Three proposed lower bounds for Rb¹⁰⁺

In atomic units and in the continuum, 27 electrons around a fixed charge 37 have H = Σ (pᵢ²/2 − 37/rᵢ) + Σ 1/rᵢⱼ, with 351 pairs. E is the lowest energy.
Test these claims.
(a) The repulsion is at least the Hartree energy, and so at least its tangent at a cloud with potential 27(1/r − 7.6/(e^(7.6r) − 1)), whose self-energy is below 27²·7.6/7. The screened levels sum to at least −2246.0, so E ≥ −2246.0 − 27²·7.6/7.
(b) The shells hold 2, 8, 17. Each electron is screened by those in lower shells and by half of the others in its own, so E ≥ −2·36.5²/2 − 8·31.5²/8 − 17·19²/18.
(c) The shells hold 2, 8, 17. Drop the repulsion within each shell, and let the lower shells screen the nucleus: E ≥ −2·37²/2 − 8·35²/8 − 17·27²/18.

Final and intermediate bounds are rounded outwards (lower ones down, upper ones up) unless marked otherwise, with their coefficients rounded in the safe direction. The gap comes from the printed bounds.

1. A trial state. For this bound, take the filling 1s² 2p⁶ 2s² 3d¹⁰ 3s² 3p⁵, which needn't be the atom's own. Average over determinants and drop exchange. By Newton's theorem each pair repels by at most ⟨1/r⟩ of its later member, so each subshell sees a point charge Z* and can be hydrogenic. Within a nodeless one there is a further factor 1 − C(4n, 2n)/16ⁿ, at most 5/8 for 1s, 0.73 for 2p and 0.78 for 3d. Some combination of hydrogenic 2p and 3p is orthogonal to the 2p already chosen, and serves as 3p with energy at most −Z*²/18; likewise for 2s and 3s.
1s²: Z* = 37 − 5/16 = 36.6875, energy −2·36.6875²/2 ≤ −1345
2p⁶: Z* = 37 − 2 − 2.5·0.73 = 33.175, energy −6·33.175²/8 ≤ −825
2s²: Z* = 37 − 8 − 0.5 = 28.5, energy −2·28.5²/8 ≤ −203
3d¹⁰: Z* = 37 − 10 − 4.5·0.78 = 23.49, energy −10·23.49²/18 ≤ −306
3s²: Z* = 37 − 20 − 0.5 = 16.5, energy −2·16.5²/18 ≤ −30
3p⁵: Z* = 37 − 22 − 2 = 13, energy −5·13²/18 ≤ −46
The sum gives E ≤ −2755.

2. A bound that holds. The bare shells give −(1369/2)·(2 + 8/4 + 17/9) ≥ −4031. Let v = δ/(e^(δr) − 1). Lowering the centrifugal 1/r² to v² + δv makes −37v solvable (Eckart), with levels −(37/n − nδ/2)²/2 for all ℓ < n. Once n²δ ≥ 74 a level counts as 0, which is higher. Their filled sum is at least
S = −(37 − δ/2)² − 4(37/2 − δ)² − (17/2)(37/3 − 3δ/2)² = −72557/18 + 999δ/2 − 187δ²/8.
A cloud with potential Q(1/r − v) turns p²/2 − 37/r into Q/37 of the screened operator plus 1 − Q/37 of the bare one, and each is filled separately. The kernel (1 − e^(−μr))/r < 1/r is positive definite, and completing its square about a potential u(r)/r with u(0) = 0 gives Σ 1/rᵢⱼ ≥ Σ u(rᵢ)/rᵢ − ½∫(u′² + u″²/μ²)dr − 27μ/2. For u = Q(1 − rv) the integral term is Q²(δ + δ³/(5μ²))(15 − π²)/36, and (15 − π²)/36 < 1/7. The rows show the best Q from a scan of integers, and one other.
Q = 27, μ = 1.5δ: E ≥ (27/37)S − (10/37)·4031 − (729/7 + 729/(35·1.5²) + 27·1.5/2)δ ≥ −4031 + 230.8δ − 17.06δ², at least −3251 for δ = 6.8.
Q = 31, μ = 1.6δ: E ≥ (31/37)S − (6/37)·4031 − (961/7 + 961/(35·1.6²) + 27·1.6/2)δ ≥ −4031 + 248.8δ − 19.59δ², at least −3242 for δ = 6.4.

3. The claims.
(a) comes to about −3037, which the bounds here don't decide. The argument fails. The Hartree energy counts 27²/2 pairs where there are 351, and knows nothing of exchange or correlation. Step 2 pays for that through μ.
(b) comes to −2666 (rounded down), and is false: the trial state lies at least 89 below it. Newton's theorem makes that the most screening, not the least, so the number is an upper bound.
(c) comes to −3282 (rounded up). That's true, as E ≥ −3242, but the argument fails. A point charge at the nucleus can repel more than the electron that it stands for: 1/r₁₂ ≥ 1/r₂ fails whenever electron 1 is on the far side.

Result: −3242 ≤ E ≤ −2755. The gap is 17.7% of the trial state's total binding, 2755.